Vibrational levels v = 0 to 7 of ⁸⁸Sr¹¹B

The ⁴Σ⁻ state of ⁸⁸Sr¹¹B, not rotating and with electron spin ignored, is modelled in cm⁻¹ on the whole line by

H = −2.085 d²/dx² + V, V = 19620y² + 500y³ − 300y⁴ + 1300y⁵ + 2400y⁶, y = 1 − e⁻ˣ < 1.

Here x = 1.1(r − 2.497) for a bond length r in Å, and the reduced mass 9.784 u gives the kinetic coefficient K = 2.085. V was fitted to CCSD(T)/def2-TZVPP energies from 2.15 to 2.99 Å (rms error 0.4 cm⁻¹ about its unrounded minimum) and made to keep a single well outside that range; the rounded numbers define H.

Enclose the eigenvalues E₀ < … < E₇. Could a single Morse curve have these 8 levels? All claims are about this model, not about experiment.

Bounds, including derived ones and any figure marked "at least", are rounded outwards (lower ones down, upper ones up). Unless stated otherwise, widths and differences come from the printed numbers.

A lower bound on E₇ from a trial function needs one on E₈ first. The Morse curve M = 19450(y + 0.0031)² − 14 lies under V, since V − M ≈ 13.81 − 120.6y + 170y² + 500y³ − 300y⁴ + 1300y⁵ + 2400y⁶ is never negative for y ≤ 1 (Sturm's theorem). Its levels, 404.0053(v + ½) − 2.085(v + ½)² − 14, are lower bounds by the min–max principle: E₀ ≥ 187.4, E₁ ≥ 587.3, E₂ ≥ 982.9, E₃ ≥ 1374.4, E₄ ≥ 1761.8, E₅ ≥ 2144.9, E₆ ≥ 2523.9, E₇ ≥ 2898.7 and E₈ ≥ 3269.4.

As trial functions take φ_v = exp(−(96.74 − v)x − 97.1e⁻ˣ) L_v^(193.48 − 2v)(194.2e⁻ˣ), with L a Laguerre polynomial. They are the eigenfunctions of a Morse curve close to 19658(y + 0.00144)², and their mean energies ε and variances σ² are rational. Kato's inequalities, ε − σ²/(β − ε) ≤ E_v ≤ ε + σ²/(ε − α) for E_(v−1) ≤ α < ε < β ≤ E_(v+1), pass each level's best bound so far to its neighbour. Going down, the first step is 2922.1546 − 89.142/(3269.4 − 2922.1546) for E₇. Going up from E₀ ≤ 201.759, the first step is 602.1784 + 29.88/400.4194 for E₁.

v | ε | σ² | lower | upper
0 | 201.7581 | 12.39 | 201.727 | 201.759
1 | 602.1784 | 29.88 | 602.103 | 602.254
2 | 998.5774 | 34.87 | 998.488 | 998.666
3 | 1391.0111 | 32.13 | 1390.928 | 1391.094
4 | 1779.5340 | 27.72 | 1779.461 | 1779.606
5 | 2164.1987 | 29.22 | 2164.121 | 2164.275
6 | 2545.0558 | 45.948 | 2544.933 | 2545.177
7 | 2922.1546 | 89.142 | 2921.897 | 2922.392

Lehmann's method uses all functions at once: if (H − λ)(H − 3269.4) is negative on a j-dimensional space, at least j levels lie between λ and 3269.4, and as at most 8 lie below that, E_(8−j) > λ. Take exp(−(89.74 + k)x − 97.1e⁻ˣ) for k = 0, …, N − 1, which span φ₀ to φ₇ at N = 8. With Ritz values from above, the widths for some of the levels, in parts per million of the fundamental (400.4 cm⁻¹), are as follows. The first row is the table above, and the others are taken before rounding. Only the first row's time includes optimizing the exponents.

functions | E₀ | E₁ | E₃ | E₅ | E₆ | E₇ | time
one each | 80 | 380 | 410 | 380 | 610 | 1200 | 700 ms
N = 8 | <0.001 | <0.001 | 0.61 | 50 | 120 | 520 | 7 ms
N = 12 | <0.001 | <0.001 | <0.001 | 0.0070 | 0.080 | 8.8 | 10 ms
N = 16 | <0.001 | <0.001 | <0.001 | <0.001 | <0.001 | <0.001 | 20 ms

For v = 2, 3 and 4, ε is provably below E_v (by up to 0.0075), so the mean alone would have been a false upper bound. The best of these enclosures for ⁸⁸Sr¹¹B, rounded outwards, are:

v | E_v | E_v − 2E_(v−1) + E_(v−2)
0 | [201.72769, 201.72770] | –
1 | [602.16603, 602.16604] | –
2 | [998.57820, 998.57821] | [−4.02619, −4.02615]
3 | [1391.01859, 1391.01860] | [−3.97180, −3.97176]
4 | [1779.53946, 1779.53947] | [−3.91954, −3.91950]
5 | [2164.19093, 2164.19094] | [−3.86942, −3.86938]
6 | [2545.02095, 2545.02096] | [−3.82147, −3.82143]
7 | [2922.07534, 2922.07535] | [−3.77565, −3.77561]

A Morse spectrum has equal second differences, so these levels are not one. Extrapolating it from the lowest three gives 21E₂ − 35E₁ + 15E₀ for v = 7. That lies in [2920.24615, 2920.24686], and is too low by at least 1.8 cm⁻¹.

Gaps and ratios use the printed bounds unless stated. Intermediate decimals and uncertified values are each rounded from full precision.